Casimir bounds for a Heisenberg magnet in a field on the infinite square lattice of coupled ladders

Site i has spin sᵢ and spin vector Sᵢ (ħ = 1), for which its name also stands. Letters name the sites of a cell, subscripts give the cell's coordinates, and H is the sum of h over all translations. Enclose the ground-state energy per cell, e₀, for
  h = −a₀₀·b₀₀ + 3a₁₀·b₀₀ + 2a₀₀·a₀₁ + 2b₀₀·b₀₁ − 13(a₀₀ᶻ + b₀₀ᶻ), with all spins 3/2

Giving each term its own lowest eigenvalue, e₀ ≥ −135/2. Larger blocks can do better, and the addition of angular momenta solves some of them. Translates of a term count as the same term.

Two groups of sites whose spins add up to p and q have, at total spin S, a scalar product of at least [S(S+1) − p(p+1) − q(q+1)]/2. When a block's field μ equals one of its allowed values of S, S(S+1)/2 − μS is least there. Allowing single bonds to take shares of the field, write h as the sum of the left sides in
  −a₀₀·b₀₀ ≥ −9/4
  2[a₀₁·a₀₀ − 2(a₀₀ + a₀₁)ᶻ] ≥ 2[(6 − 2·(15/4))/2 − 4] = −19/2
  a₁₀·b₀₀ − (b₀₀ + a₁₀)ᶻ ≥ (2 − 2·(15/4))/2 − 1 = −15/4
  2[a₁₀·b₀₀ − 2(b₀₀ + a₁₀)ᶻ] ≥ −19/2
  2[b₀₁·b₀₀ − 2(b₀₀ + b₀₁)ᶻ] ≥ −19/2
The shared terms add up: −2·4 − 1 − 2·2 = −13 for a₀₀ᶻ; 1 + 2 = 3 for a₁₀·b₀₀; −1 − 2·2 − 2·4 = −13 for b₀₀ᶻ. So e₀ ≥ −69/2 = −34.5. Allowing stars (a site with some of its neighbours) gains nothing.

Allowing bipartite blocks (two groups with every bond between them), write h as the sum of the left sides in
  −a₀₀·b₀₀ ≥ −9/4
  (1/2)[a₀₁·a₀₀ − 2(a₀₀ + a₀₁)ᶻ] ≥ (1/2)[(6 − 2·(15/4))/2 − 4] = −19/8
  (1/2)[b₀₁·b₀₀ − 2(b₀₀ + b₀₁)ᶻ] ≥ −19/8
  (1/2)[(a₁₀ + b₀₁)·(b₀₀ + a₁₁) − 3(b₀₀ + a₁₀ + b₀₁ + a₁₁)ᶻ] ≥ (1/2)[(12 − 2·12)/2 − 9] = −15/2
  (a₁₀ + b₀₁)·(b₀₀ + a₁₁) − 4(b₀₀ + a₁₀ + b₀₁ + a₁₁)ᶻ ≥ (20 − 2·12)/2 − 16 = −18
Here 1/2 + 1/2 + 1 = 2 for a₀₀·a₀₁, b₀₀·b₀₁; −(1/2)·4 − (1/2)·6 − 1·8 = −13 for a₀₀ᶻ, b₀₀ᶻ; (1/2)·2 + 1·2 = 3 for a₁₀·b₀₀. So e₀ ≥ −65/2 = −32.5.

For an upper bound, take the state, repeated under the translations (x, y) with y even, with
  b₁₁ + a₂₂ (spin 3) and a₂₁ + b₁₂ (spin 3) coupled to spin 4 up, with scalar product −2 and ⟨b₁₁ᶻ⟩ = ⟨a₂₁ᶻ⟩ = ⟨b₁₂ᶻ⟩ = ⟨a₂₂ᶻ⟩ = 1
In a group of sites at its largest spin p, Sᵢ acts as sᵢ/p times the group's spin, and an inner bond gives sᵢsⱼ. The moments follow from a rule: if spins p and q are coupled to total spin S with Sᶻ = S, the first has the mean z component [S(S+1) + p(p+1) − q(q+1)]/(2S + 2). A bond between separate factors of the state gives ⟨Sᵢᶻ⟩⟨Sⱼᶻ⟩. Two cells give e₀ ≤ [−1 + 3·(−1/2) + 2 + 2 − 1 + 3·(−1/2) + 2·(−1/2) + 2·(−1/2) − 13·4]/2 = −55/2 = −27.5.

Hence −32.5 ≤ e₀ ≤ −27.5, a gap of 18% of the trial energy's depth below the spectrum's mean (at 0).